Sums of squares for the Kitaev ladder in a field

Each cell n ∈ ℤ has two spins ½, with Pauli matrices (Xₙ, Yₙ, Zₙ) and (X′ₙ, Y′ₙ, Z′ₙ), and

H = Σₙ [−X′ₙXₙ₊₁ − YₙY′ₙ₊₁ − 0.5 ZₙZ′ₙ − Zₙ − Z′ₙ].

Bound the ground-state energy per cell, e, by writing H as a constant plus squares.

Bounds are rounded outwards (lower ones down, upper ones up), but values after ≈ are rounded to the nearest. Gaps come from the printed numbers.

Term by term, e ≥ −4.5. Anticommuting terms do better: (−Y₁Y′₂ − X′₂X₃ − Z′₂)² = 3, which leaves −Z₁ and −0.5Z₁Z′₁, so e ≥ −1 − √3 − 0.5 ≥ −3.233.

A square A†A has a nonnegative mean, and a Pauli string's lies in [−1, 1]. Write ≃ for equality once summed over translates.
A = 4 − 2Z′₂ − Z₂Z′₂ − 2X′₂X₃ − 2Y₁Y′₂ has A†A = 29 + 4Z₂ − 16Z′₂ − 8Z₂Z′₂ − 16X′₂X₃ − 16Y₁Y′₂ ≃ 29 + 4Z₁ − 16Z′₁ − 8Z₁Z′₁ − 16X′₁X₂ − 16Y₁Y′₂.
The summand of H is then ≃ 0.0625 A†A − 1.8125 − 1.25 Z₁, so e ≥ −1.8125 − 1.25 = −3.0625.

A better choice:
B = 5 − 5Z₁ − 2Y₁Y′₂ has B†B = 54 − 50Z₁ − 20Y₁Y′₂.
C = 5 − 4Z₂ − 2X′₁X₂ − Z₂Z′₂ has C†C = 46 − 40Z₂ + 8Z′₂ − 20X′₁X₂ − 10Z₂Z′₂ ≃ 46 − 40Z₁ + 8Z′₁ − 10Z₁Z′₁ − 20X′₁X₂.
D = 5 − 3Z′₂ − Z₂Z′₂ − 2X′₂X₃ − 2Y₁Y′₂ has D†D = 43 + 6Z₂ − 30Z′₂ − 10Z₂Z′₂ − 20X′₂X₃ − 20Y₁Y′₂ ≃ 43 + 6Z₁ − 30Z′₁ − 10Z₁Z′₁ − 20X′₁X₂ − 20Y₁Y′₂.
The summand of H is then ≃ (13/960) B†B + (13/960) C†C + (7/192) D†D − 187/64 − (7/480) Z′₁, so e ≥ −187/64 − 7/480 = −2819/960 ≈ −2.9365.

Matrix-product states of bond dimension χ give e ≤ −2.663 (χ = 2), −2.8147 (χ = 4) and −2.8151 (χ = 8 to 32). From its unrounded means, the best has ⟨B†B⟩ = 2.85, ⟨C†C⟩ = 2.9 and ⟨D†D⟩ = 1.16. With their weights these contribute 0.039 + 0.039 + 0.042 = 0.120 to its excess of about 0.121 over −2819/960, and the leftover strings the rest. The best product state found has −2.5000, which puts the correlation energy at about 0.3151. Gaps to −2.8151 below are fractions of that.

A semidefinite program finds the best squares built from all strings, of limited length, in a window of sites (ordered 1, 1′, 2, …), with leftover terms of H bounded by their size:

most factors | most sites spanned | window | strings | e ≥ | gap | time
1 | 1 | 4 | 13 | −3.329 | 163% | 0.02 s
1 | 1 | 12 | 37 | −2.979 | 52% | 0.02 s
2 | 2 | 4 | 40 | −3.127 | 99% | 0.03 s
2 | 2 | 10 | 112 | −2.8181 | 0.95% | 0.1 s
2 | 3 | 6 | 100 | −2.8233 | 2.6% | 0.07 s
3 | 3 | 4 | 112 | −3.127 | 99% | 0.05 s
3 | 3 | 6 | 208 | −2.8231 | 2.5% | 0.3 s
2 | 3 | 10 | 184 | −2.8166 | 0.48% | 0.4 s
3 | 3 | 8 | 304 | −2.8229 | 2.5% | 3 s
3 | 4 | 6 | 397 | −2.8230 | 2.5% | 1 s
4 | 4 | 6 | 640 | −2.8230 | 2.5% | 5 s

So −2.8166 ≤ e ≤ −2.8151. The lower bound comes from the row (2, 3, 10), by a separate certificate that is not printed. The row (2, 3, 10) falls from −2.8166 to −2.833 when the squares may not use Y′ₙ anywhere, −2.833 without Yₙ, −2.8221 without X′ₙ, −2.8221 without Xₙ, −2.8185 without Z′ₙXₙ₊₁, −2.8185 without X′ₙZₙ₊₁, −2.8171 without ZₙX′ₙ and −2.8171 without XₙZ′ₙ. Other strings, which it uses no more than these, were not tested.

uncertified mean | best row's optimum | trial state
X′ₙXₙ₊₁ | 0.301 | 0.298
YₙY′ₙ₊₁ | 0.303 | 0.298
ZₙZ′ₙ | 0.820 | 0.822
Zₙ | 0.901 | 0.904
Z′ₙ | 0.901 | 0.904